Classical spins with Kitaev and Dzyaloshinskii–Moriya terms on the checkerboard lattice, with J₁, K₁, D₁ and J₂

The infinite checkerboard lattice consists of the integer points (x, y) with x + y odd, with metric R² = x² + y². Only symmetries that also keep the grid of points with x and y both even count. Each site has a classical unit vector S in three dimensions, and each pair of class 1 has the energy J₁ S·S′ + K₁ S_γS′_γ + D₁ n·(S×S′) and each pair of class 2 has the energy J₂ S·S′. For the separation (x, y) from S to S′, n is the shortest integer vector along (x, y, 0), and γ is the axis on which n vanishes.

class | R² | example | pairs per site
1 | 2 | (1,0) to (0,1) | 2
2 | 4 | (−1,0) to (1,0) | 1

Bound the ground-state energy per site, E₀, for (J₁, K₁, D₁, J₂) = (2, 4, 5, 3), (−3, 5, 1, −3), (2, −6, −1, 3) and (−1, 2, −3, 1).

Decimal bounds, including those on singular values, are rounded outwards (lower ones down, upper ones up). Gaps come from the printed bounds.

The Luttinger–Tisza method relaxes |S| = 1 on every site to ⟨|S|²⟩ = 1 on average. The energy is then a quadratic form in Fourier modes, so E₀ ≥ min λ(k), where λ is the lowest eigenvalue of Λ = ½ Σ M e^(ik·r), summed over the separations r from one sublattice to another, with M the matrix of a bond S·MS′. Here k·r = ux + vy, and the sublattices are those of (0,1) and (1,0). The nonzero upper entries are
Λ(1x,1x) = Λ(1y,1y) = Λ(1z,1z) = J₂ cos 2v
Λ(1x,2x) = Λ(1y,2y) = 2J₁ cos u cos v
Λ(1x,2z) = −2D₁ i cos u sin v
Λ(1y,2z) = 2D₁ i sin u cos v
Λ(1z,2x) = 2D₁ i cos u sin v
Λ(1z,2y) = −2D₁ i sin u cos v
Λ(1z,2z) = 2J₁ cos u cos v + 2K₁ cos u cos v
Λ(2x,2x) = Λ(2y,2y) = Λ(2z,2z) = J₂ cos 2u

Symmetric points of the zone, with some exact eigenvalues, are:
k₁ = (0°, 0°): J₂ − 2J₁ − 2K₁, J₂ − 2J₁ (×2), 2J₁ + J₂ (×2), 2J₁ + 2K₁ + J₂
k₂ = (90°, 0°): −J₂, J₂, and four more
k₃ = (90°, 90°): −J₂ (×6)

For (2, 4, 5, 3), the largest singular value of M is at most 10.125 in class 1 and 3 in class 2, so term by term E₀ ≥ −2·10.125 − 3 ≥ −23.25.
In floating point, λ = −9, −10.4403, −3 at the symmetric points. The least found is −12.3355, at k = (61.1°, 0°). A grid of N steps along each reciprocal period misses at most B(2π/N)²/8, where B sums bounds on Λ's second derivatives in those phases. With B = 22, the grids N = 8, 64, 8192 (refined only where needed, in interval arithmetic) have the least λ = −12.2480, −12.3342, −12.33549, and so prove E₀ ≥ −14.0, −12.361, −12.3355, in 0.3 s. The eigenvector there would need |S|² = (0.82, 1.18) on the sublattices.
Coplanar spins, optimized in the 6-site cell with periods (2,0), (0,6) (directions not listed), have energies per site, coupling by coupling, of (−1.98279, −2.19642, −8.59058, 0.75502) and E ≤ −12.0147. So −12.3355 ≤ E₀ ≤ −12.0147. Relative to the size of the upper bound, the gaps were 94% (terms) and 2.7% (Luttinger–Tisza).

For (−3, 5, 1, −3), the largest singular value of M is 4 in class 1 and 3 in class 2, so term by term E₀ ≥ −2·4 − 3 = −11.
Here λ = −9, −3.6056, 3 at the symmetric points. The least found is −9, at k₁. With B = 10, the grids N = 8, 64, 8192 each have the least λ = −9, and so prove E₀ ≥ −9.78, −9.013, −9.0001.
Parallel spins along (0,−1,0) have energies (−6, 0, 0, −3) and E = −9. So −9.0001 ≤ E₀ ≤ −9. The gaps were 22% (terms) and 0.0011% (Luttinger–Tisza, all from the grid and rounding).

For (2, −6, −1, 3), the largest singular value of M is at most 4.733 in class 1 and 3 in class 2, so term by term E₀ ≥ −2·4.733 − 3 ≥ −12.47.
Here λ = −5, −3.6056, −3 at the symmetric points. The least found is −5, at k₁. With B = 12, the grids N = 8, 64, 8192 each have the least λ = −5, and so prove E₀ ≥ −5.93, −5.015, −5.0001.
Parallel spins along (0,0,−1) have energies (4, −12, 0, 3) and E = −5. So −5.0001 ≤ E₀ ≤ −5. The gaps were 149% (terms) and 0.0020% (Luttinger–Tisza, all from the grid and rounding).

For (−1, 2, −3, 1), the largest singular value of M is at most 5.243 in class 1 and 1 in class 2, so term by term E₀ ≥ −2·5.243 − 1 ≥ −11.49.
Here λ = −1, −6.0828, −1 at the symmetric points. The least found is −6.0828, at k₂. With B = 9, the grids N = 8, 64, 8192 each have the least λ = −6.08276, and so prove E₀ ≥ −6.78, −6.094, −6.0828.
Noncoplanar spins, optimized in the 8-site cell with periods (4,0), (0,4) (directions not listed), have energies (0, 0, −5.91858, −0.16419) and E ≤ −6.0827. So −6.0828 ≤ E₀ ≤ −6.0827. The gaps were 89% (terms) and 0.0016% (Luttinger–Tisza, all from the grid and rounding).